Eight spins with all-to-all anisotropic exchange: bounds from sums of squares

Eight spins ½ in a fully symmetric state have ferromagnetic couplings along x and antiferromagnetic ones along y, in a field (8, 0, 8). On the 9 states of S = 4, with [S_x, S_y] = iS_z,
H = −2 S_x² + 2 S_y² − 8 S_x − 8 S_z.
Bound the lowest eigenvalue E.

Bounds are rounded outwards (lower ones down, upper ones up). Gaps and percentages come from the printed numbers, unless stated otherwise.

A coherent state along the unit vector n has ⟨S_x²⟩ = 14 n_x² + 2, so ⟨H⟩ = −28 n_x² + 28 n_y² − 32 n_x − 32 n_z. At n = (√0.8775, 0, 0.35), E ≤ −65.745. At the unrounded minimum the curvatures of ⟨H⟩/S are 20.795 and 36.556, so harmonic fluctuations would lower its −65.7470 by (√36.556 − √20.795)²/4, to −66.2991 (uncertified). With m the projection on the unrounded best n, the states m = 3 and 2 lie 28.7 and 52.1 above m = 4, and |⟨4|H|2⟩| ≈ 5.96. Mixing m ≥ 2 gives E ≤ −66.4220 and m ≥ 0 gives E ≤ −66.4510.

Berezin–Lieb. H is an integral over coherent-state projectors, which resolve the identity, of a function found by S_x → 5 n_x and S_x² → 5·5.5 n_x² − 2.5. So E is at least that function's minimum on the sphere. The function is −55 n_x² + 55 n_y² − 40 n_x − 40 n_z. Adding 75.625 (n² − 1) and completing squares, E ≥ −75.625 − 20²/20.625 − 20²/75.625 ≥ −100.309.

Real squares. Adding 2.94 times the Casimir S_x² + S_y² + S_z² = 20 gives H + 58.8 = 0.94 S_x² + 4.94 S_y² + 2.94 S_z² − 8 S_x − 8 S_z. Completing each square, E ≥ −58.8 − 4²/0.94 − 4²/2.94 ≥ −81.264. Equality would need the sharp values S_x ≈ 4.26, S_y = 0 and S_z ≈ 1.36, against ΔS_y ΔS_z ≥ |⟨S_x⟩|/2 ≈ 2.13.

Complex squares are positive too, and bring in the commutators:
A = 0.62 S_x + 0.31 iS_y − 2.29, A†A = 0.3844 S_x² + 0.0961 S_y² − 2.8396 S_x − 0.1922 S_z + 5.2441,
B = 2.62 S_z − 3.42 iS_y − 3.845, B†B = 11.6964 S_y² + 6.8644 S_z² − 8.9604 S_x − 20.1478 S_z + 14.784025.
With 2.62 times the Casimir,
H + 52.4 = 0.62 S_x² + 4.62 S_y² + 2.62 S_z² − 8 S_x − 8 S_z = A†A/0.62 + B†B/2.62 + r S_y² − 2.29²/0.62 − 3.845²/2.62,
where r = 4.62 − 0.31²/0.62 − 3.42²/2.62 ≈ 0.00073 > 0. So E ≥ −52.4 − 2.29²/0.62 − 3.845²/2.62 ≥ −66.501.

Diagonalization gives E ≤ −66.453129, which is about 0.706 below the best coherent state's −65.7470. Gaps are shares of that 0.706. The ground state's unrounded moments give ⟨A†A/0.62⟩ ≈ 0.039, ⟨B†B/2.62⟩ ≈ 0.0076 and ⟨r S_y²⟩ ≈ 0.0010. The harmonic estimate is too high by 22%. The best sums of squares of polynomials of degree d in the spin give these bounds, beside the (uncertified) moments of their dual solutions. Each row has its own certificate, which isn't printed, so d = 1 can beat the rounded squares above.
d | operators | E ≥ | gap | ⟨S_x²⟩ | ⟨S_y²⟩ | ⟨S_z²⟩ | ⟨S_x⟩ | ⟨S_z⟩ | time
1 | 4 | −66.499676 | 6.6% | 14.03 | 1.42 | 4.56 | 3.69 | 1.47 | 20 ms
2 | 9 | −66.453274 | 0.021% | 14.07 | 1.45 | 4.49 | 3.69 | 1.46 | 60 ms
3 | 16 | −66.453130 | 0.00014% | 14.07 | 1.45 | 4.49 | 3.69 | 1.46 | 0.2 s
exact | – | −66.453130 | – | 14.07 | 1.45 | 4.49 | 3.69 | 1.46 | –

For other spins, with the linear terms multiplied by S/4, the energy, that scale and each method's gap are below. The row S = 4 uses the figures above, and the others unrounded ones.
S | E ≤ | scale | Berezin–Lieb | real squares | d = 1 | d = 2
2 | −15.979 | 0.406 | 4525% | 1783% | 12% | 0.52%
4 | −66.453 | 0.706 | 4795% | 2098% | 6.6% | 0.021%
8 | −271.354 | 1.33 | 4868% | 2251% | 3.6% | ≤0.01%
16 | −1096.868 | 2.59 | 4887% | 2325% | 1.8% | ≤0.01%